Four spin-polarized electrons on Haldane's sphere at 2l = 8 with Coulomb repulsion in the n = 1 level

N = 4 spin-polarized electrons share the 9 orbitals of one Landau level on a sphere, a finite shell with l = 4. That is one flux quantum below the value 2l = 2 N + 1 of the anti-Pfaffian ν = 1/2 state. With n_m the number of pairs of angular momentum 2l − m (m odd), and Haldane's pseudopotentials V_m as coefficients,
H = 0.5826 n₁ + 0.4897 n₃ + 0.3884 n₅ + 0.3552 n₇.
These are the rounded values for 1/r (in units of e²/εℓ) in the n = 1 Landau level, with r the chord in magnetic lengths ℓ and radius √3. There is no neutralizing background. Bound the ground-state energy E.

Bounds are rounded outwards (lower ones down, upper ones up), and the certificate's constant down. Gaps come from the printed numbers.

The 4 numbers n_m ≥ 0 sum to 6. Spread evenly over the pair states they give 2.985017, the mean energy of all 126 states. The occupations 110000011 of the L_z orbitals give E ≤ 2.816624. An unrestricted determinant (50 ms) gives E ≤ 2.816624. The best vector in 12 occupation states (6 ms) gives E ≤ 2.738962. Gaps to the best upper bound are given as shares of the 0.246055 gained below that mean.

Minimizing ⟨H⟩ over mean n_m, under conditions that every state obeys, bounds E from below. The rank-k density multipole has the square G_k = 4 + 2 Σ R_k(m) n_m ≥ 0, where the 6j symbol in R_k(m) = 9(−1)^m{4 4 8−m; 4 4 k} makes it a polynomial in x = (8 − m)(9 − m)/40 − 1: R₁ = x, R₂ = (120 x² + 3 x − 40)/77.
With G₁ alone, the minimum 2.718800 has n₁ = 2 and n₅ = 4, where R₁ ≈ 0.400, −0.700 and G₁ = 0. Dually, with rounded multipliers, every V_m ≥ 0.5119 + 0.1765 R₁, and Σ R_k n_m ≥ −2, so E ≥ 6·0.5119 − 2·0.1765 ≥ 2.718400.
With G₁, …, G₄ alone, the minimum 2.726283 has n₁ ≈ 2.16, n₅ ≈ 3.16 and n₇ ≈ 0.684, where R₄ ≈ −0.392, −0.474, 0.500 and G₁ = G₄ = 0. Dually, again with rounded multipliers, every V_m ≥ 0.5166 + 0.1757 R₁ + 0.0110 R₄, so E ≥ 6·0.5166 − 2·0.1867 ≥ 2.726200.
Each row gives the bound, and the multipole that its minimum violates most, both from unrounded n_m.
conditions | E ≥ | gap | worst multipole | time
G_k, k ≤ 1 | 2.718800 | 8.2% | G₄ = −1.4 | <1 ms
G_k, k ≤ 2 | 2.718800 | 8.2% | G₄ = −1.4 | <1 ms
G_k, k ≤ 3 | 2.718800 | 8.2% | G₄ = −1.4 | <1 ms
G_k, k ≤ 4 | 2.726283 | 5.2% | all ≥ 0 | <1 ms
Onsager's choice, subtracting the potential's own multipole expansion, gives 2.186558 (gap 225%).

A rounded certificate for the full linear program subtracts
0.0879 G₁ + 0.0055 G₄
from H, leaving the constant −0.3736000 and pair energies ≥ 0.5165876. So E ≥ 6·0.5165876 − 0.3736000 ≥ 2.725925. The best trial state's excess of 0.013037 over that sits, by unrounded values, in n₃ (59%) and G₄ (38%), with the other 3% in smaller terms. The unrounded certificate, which isn't printed, proves the stronger 2.726283.

For cubic O, O†O + OO† has no three-body part, so it constrains the n_m too. Its positivity for O = a†a†a† (T1: 7 blocks up to 2×2, 10 ms) gives 2.738961 (gap 0.00041%). Adding O = a†a†a (T2: 11 blocks up to 4×4, 20 ms) leaves the bound as it is. In all, 2.738961 ≤ E ≤ 2.738962, with the lower bound from the run with T1, whose own certificate isn't printed.

The mean n_m at each optimum, and the structure factor from all the unrounded n_m (uncertified):
m | x | spread evenly | linear program | + T1, T2 | best trial
1 | 0.40 | 2.50 | 2.16 | 1.94 | 1.94
3 | −0.25 | 1.83 | 0 | 0.56 | 0.56
5 | −0.70 | 1.17 | 3.16 | 2.77 | 2.77
7 | −0.95 | 0.50 | 0.68 | 0.73 | 0.73
G_k/4 for k = 1, …, 8, linear program: 0, 1.36, 0.60, 0, 1.22, 1.17, 0.32, 0.32.
+ T1, T2: 0.00, 1.25, 0.68, 0.23, 1.09, 1.03, 0.38, 0.35.
Best trial: 0.00, 1.25, 0.68, 0.23, 1.09, 1.03, 0.38, 0.35.

Adding ⟨H⟩ ≤ 2.738987 (just above the upper bound) and extremizing each quantity proves that every ground state has 1.93 ≤ ⟨n₁⟩ ≤ 1.94, 0.55 ≤ ⟨n₃⟩ ≤ 0.56, 4.98 ≤ ⟨G₂⟩ ≤ 4.99 and G₁ ≤ 0.0003. As L(L + 1) = 20 G₁, its angular momentum is L = 0, out of a possible 10.